A waveguide of width 4 with four bulges

x | 0 | 1 | 5 | 7 | 13 | 17 | 19 | 25 | 28 | 32 | 35 | 36
ceiling | 4 | 3 | 4 | 6 | 4 | 4 | 6 | 4 | 5 | 3 | 5 | 4
floor | 0 | 0 | 0 | 0 | 0 | 0 | 0 | 0 | 0 | 0 | 0 | 0

Two hard walls run straight between these heights, and level beyond them. Bound the eigenvalues λₙ of −∇² below the continuum.

Bounds are rounded outwards (lower ones down, upper ones up), and all levels with the potential V are rounded down. Gaps and percentages come from the printed numbers.

The continuum's edge is π²/16 = 0.6168503. A cross-section of width w costs at least V = π²/w², so the lowest level of −f″ + Vf is a lower bound. Trial states f(x) times the local transverse ground state instead see W = V + (π²(a² + ab + b²)/3 + (a − b)²/4)/w², where a and b are the floor's and ceiling's slopes. So every level of −f″ + Wf is an upper bound (Born–Huang).

x | w | a, b | Ww²
0 to 1 | 4 to 3 | 0, −1 | 4π²/3 + 1/4 = 13.41
1 to 5 | 3 to 4 | 0, 1/4 | 49π²/48 + 1/64 = 10.09
5 to 7 | 4 to 6 | 0, 1 | 4π²/3 + 1/4 = 13.41
7 to 13 | 6 to 4 | 0, −1/3 | 28π²/27 + 1/36 = 10.26
13 to 17 | 4 | 0, 0 | π² = 9.870
17 to 19 | 4 to 6 | 0, 1 | 4π²/3 + 1/4 = 13.41
19 to 25 | 6 to 4 | 0, −1/3 | 28π²/27 + 1/36 = 10.26
25 to 28 | 4 to 5 | 0, 1/3 | 28π²/27 + 1/36 = 10.26
28 to 32 | 5 to 3 | 0, −1/2 | 13π²/12 + 1/16 = 10.75
32 to 35 | 3 to 5 | 0, 2/3 | 31π²/27 + 1/9 = 11.44
35 to 36 | 5 to 4 | 0, −1 | 4π²/3 + 1/4 = 13.41

At the energy edge − κ², the solution that decays on the left starts with f′/f = κ. By Sturm, a level lies lower exactly if f has a node or ends with f′/f < −κ. In unit steps, integrate with each step's least V at κ = 0.47, and with its largest W at κ = 0.32. The integration carries unrounded values.

to x | w there | least V | f′/f | largest W | f′/f
1 | 3 | 0.617 | 0.470 | 1.490 | 0.857
2 | 13/4 | 0.934 | 0.663 | 1.121 | 0.795
3 | 7/2 | 0.806 | 0.646 | 0.955 | 0.696
4 | 15/4 | 0.702 | 0.582 | 0.824 | 0.599
5 | 4 | 0.617 | 0.511 | 0.718 | 0.505
6 | 5 | 0.395 | 0.337 | 0.838 | 0.548
7 | 6 | 0.274 | 0.156 | 0.536 | 0.369
8 | 17/3 | 0.274 | 0.025 | 0.320 | 0.115
9 | 16/3 | 0.307 | −0.065 | 0.361 | −0.042
10 | 5 | 0.347 | −0.123 | 0.411 | −0.156
11 | 14/3 | 0.395 | −0.142 | 0.471 | −0.238
12 | 13/3 | 0.453 | −0.099 | 0.547 | −0.270
13 | 4 | 0.526 | 0.028 | 0.641 | −0.200
14 | 4 | 0.617 | 0.228 | 0.617 | −0.125
15 | 4 | 0.617 | 0.358 | 0.617 | −0.030
16 | 4 | 0.617 | 0.423 | 0.617 | 0.072
17 | 4 | 0.617 | 0.451 | 0.617 | 0.160
18 | 5 | 0.395 | 0.310 | 0.838 | 0.395
19 | 6 | 0.274 | 0.138 | 0.536 | 0.299
20 | 17/3 | 0.274 | 0.010 | 0.320 | 0.069
21 | 16/3 | 0.307 | −0.081 | 0.361 | −0.087
22 | 5 | 0.347 | −0.142 | 0.411 | −0.214
23 | 14/3 | 0.395 | −0.167 | 0.471 | −0.329
24 | 13/3 | 0.453 | −0.132 | 0.547 | −0.441
25 | 4 | 0.526 | −0.009 | 0.641 | −0.553
26 | 13/3 | 0.526 | 0.116 | 0.641 | −0.917
27 | 14/3 | 0.453 | 0.155 | 0.547 | −9.6
28 | 5 | 0.395 | 0.133 | 0.471 | node
29 | 9/2 | 0.395 | 0.116 | 0.531 | –
30 | 4 | 0.487 | 0.184 | 0.672 | –
31 | 7/2 | 0.617 | 0.333 | 0.878 | –
32 | 3 | 0.806 | 0.537 | 1.195 | –
33 | 11/3 | 0.734 | 0.567 | 1.271 | –
34 | 13/3 | 0.526 | 0.448 | 0.851 | –
35 | 5 | 0.395 | 0.309 | 0.609 | –
36 | 4 | 0.395 | 0.235 | 0.838 | –

The first ends above −0.47 with no node, so no level is below 0.3959. The second has a node, so λ₁ ≤ 0.5145. These and finer steps give these levels, where with V only the first is a bound:

step | levels with V | with W
1 | 0.4049, 0.4153, 0.5331, 0.5905 | 0.5109, 0.5223
1/4 | 0.4268, 0.4376, 0.5659, 0.61414 | 0.4798, 0.4909
1/32 | 0.4339, 0.4448, 0.5760, 0.6168204 | 0.4716, 0.4827, 0.61527

Cutting off a lead 1.5 widths down with a Robin wall of coefficient κ leaves a tail that costs at least its threshold minus κ². So λₙ is at least the smaller of that and the cut region's n-th level, which finite elements bound by Lehmann–Goerisch. The same functions, with tails that decay at the rate κ, give upper bounds. Binding is the edge minus the upper bound.

n | κ | lower | upper | binding/edge | gap/binding
1 | 0.3987 | 0.457809 | 0.457811 | 25.8% | 0.0013%
2 | 0.3841 | 0.469241 | 0.469242 | 23.9% | 0.00068%
3 | 0.1312 | 0.599610 | 0.599613 | 2.79% | 0.017%

Neumann cuts at x = 0 and 36 leave level 4 at or above 0.6622, so exactly three levels lie below the edge. Of the binding energies of the first three, in steps of 1/32, V gives 115%, 117% and 237%, and W gives 91%, 91% and 9%. The stepped V also has one spurious level.